20 bosons with Coulomb, linear and harmonic forces in 2D

In the 2D continuum (ħ = 1), 20 bosons have H = Σ pᵢ²/2 + Σ (−1/rᵢⱼ + rᵢⱼ + rᵢⱼ²), with 190 pairs. Bound the lowest energy E at zero total momentum.

Final and intermediate bounds are rounded outwards (lower ones down, upper ones up), with their coefficients rounded in the safe direction. Gaps come from the printed numbers.

1. Hall and Post's identity. At zero total momentum Σ pᵢ² = Σ (pᵢ − pⱼ)²/20, so H is 1/10 of a sum over pairs of h = −∇² − 10/r + 10r + 10r².

2. A Coulomb envelope. Positive powers of r are convex in 1/r, so they lie above their tangents, and −∇² − g/r ≥ −g²/(2ℓ + 1)² at angular momentum ℓ.
Touching at r = 0.05, h ≥ −∇² + 1.075 − 10.0275/r ≥ 1.075 − 10.0275²/1 ≥ −99.5.
So E ≥ 19(−99.5) = −3781/2 ≥ −1891.

3. Local energies. If φu > 0 and Q = r(h − ε)(φu)/φ ≥ 0, then h ≥ ε at that angular momentum, by Barta's inequality. The polynomial u is the series solution of Q = 0, cut off and rounded down.
ε = −140, φ = exp(−11r − 0.79r²): Q = −ru″ − (1 − 22r − 3.16r²)u′ + (1 + 22.16r − 24.76r² + 7.5036r³)u.
Then u = 1 + r gives Q ≥ 45.1r + 0.56r² − 17.3r³ + 7.50r⁴ ≥ r(r − 1.6)²(6.7 + 7.50r), term by term.
ε = −114, φ = exp(−11r − 0.79r²): Q = −ru″ − (1 − 22r − 3.16r²)u′ + (1 − 3.84r − 24.76r² + 7.5036r³)u.
Then u = 1 + r + 4.7r² gives Q ≥ 0.36r + 186r² − 5.61r³ − 109r⁴ + 35.2r⁵ ≥ r²(r − 2.1)²(38.8 + 35.2r), term by term.
ε = −101.5, φ = exp(−11r − 0.79r²): Q = −ru″ − (1 − 22r − 3.16r²)u′ + (1 − 16.34r − 24.76r² + 7.5036r³)u.
Then u = 1 + r + 1.66r² + 4.08r³ gives Q ≥ 0.02r + 0.04r² + 239.4r³ − 61.59r⁴ − 88.57r⁵ + 30.61r⁶ ≥ r³(r − 2.23)²(47.95 + 30.61r), term by term.
ε = −99.05, φ = exp(−11r − 0.79r²): Q = −ru″ − (1 − 22r − 3.16r²)u′ + (1 − 18.79r − 24.76r² + 7.5036r³)u.
Then u = 1 + r + 1.05r² + 0.762r³ + 1.29r⁴ gives Q ≥ 0.01r + 0.002r² + 0.0641r³ + 89.22r⁴ − 18.93r⁵ − 26.23r⁶ + 9.679r⁷ ≥ r⁴(r − 2.2)²(16.3 + 9.679r), term by term.
The first polynomial gives E ≥ 19(−140) = −2660, and the last E ≥ 19(−99.05) ≥ −1882.

4. A trial state. With all 20 in exp(−r²/2), the relative motion has the oscillator energy 19, half of it kinetic, and Σ⟨1/rᵢⱼ⟩ = 190·√(π/2) ≥ 238.12, Σ⟨rᵢⱼ⟩ = 190·√(π/2) ≤ 238.13 and Σ⟨rᵢⱼ²⟩ = 190·2 = 380.

5. The upper bound. Stretching that state by t gives ⟨H⟩ ≤ 19/(2t²) − 238.12/t + 238.13t + 380t². At t = 0.08, E ≤ −1470.

Result: −1882 ≤ E ≤ −1470. Relative to the trial state's kinetic energy, (19/2)/0.08² ≈ 1480, the gaps are 28.4% (Coulomb envelope), 80.4% (first polynomial) and 27.8% (last polynomial). The pair's numerical solution, which guided each ε, would give −1878 (uncertified).

Second case. 20 bosons have H = Σ pᵢ²/2 + Σ (−2/rᵢⱼ + rᵢⱼ + rᵢⱼ²/4), with 190 pairs.

1. Hall and Post's identity. At zero total momentum Σ pᵢ² = Σ (pᵢ − pⱼ)²/20, so H is 1/10 of a sum over pairs of h = −∇² − 20/r + 10r + 5r²/2.

2. A Coulomb envelope.
Touching at r = 0.02, h ≥ −∇² + 0.403 − 20.00404/r ≥ 0.403 − 20.00404²/1 ≥ −399.8.
So E ≥ 19(−399.8) ≥ −7597.

3. Local energies.
ε = −530, φ = exp(−21r − 0.39r²): Q = −ru″ − (1 − 42r − 1.56r²)u′ + (1 + 90.56r − 22.76r² + 1.8916r³)u.
Then u = 1 + r gives Q ≥ 133r + 69.3r² − 20.9r³ + 1.89r⁴ ≥ 0, as 20.9² ≤ 4·69.3·1.89.
ε = −480, φ = exp(−21r − 0.39r²): Q = −ru″ − (1 − 42r − 1.56r²)u′ + (1 + 40.56r − 22.76r² + 1.8916r³)u.
Then u = 1 + r + 20r² + 190r³ + 1500r⁴ gives Q ≥ 3.56r + 9.36r² + 982r³ + 261000r⁴ + 65900r⁵ − 33800r⁶ + 2830r⁷ ≥ r⁴(r − 6.9)²(5250 + 2830r), term by term.
The first polynomial gives E ≥ 19(−530) = −10070, and the last E ≥ 19(−480) = −9120.

4. A trial state. As in the last case.

5. The upper bound. Stretching that state by t gives ⟨H⟩ ≤ 19/(2t²) − 476.24/t + 238.13t + 95t². At t = 0.04, E ≤ −5958.

Result: −7597 ≤ E ≤ −5958. Relative to the trial state's kinetic energy, (19/2)/0.04² ≈ 5940, the gaps are 27.6% (Coulomb envelope), 69.2% (first polynomial) and 53.2% (last polynomial). The pair's numerical solution would give −7590 (uncertified).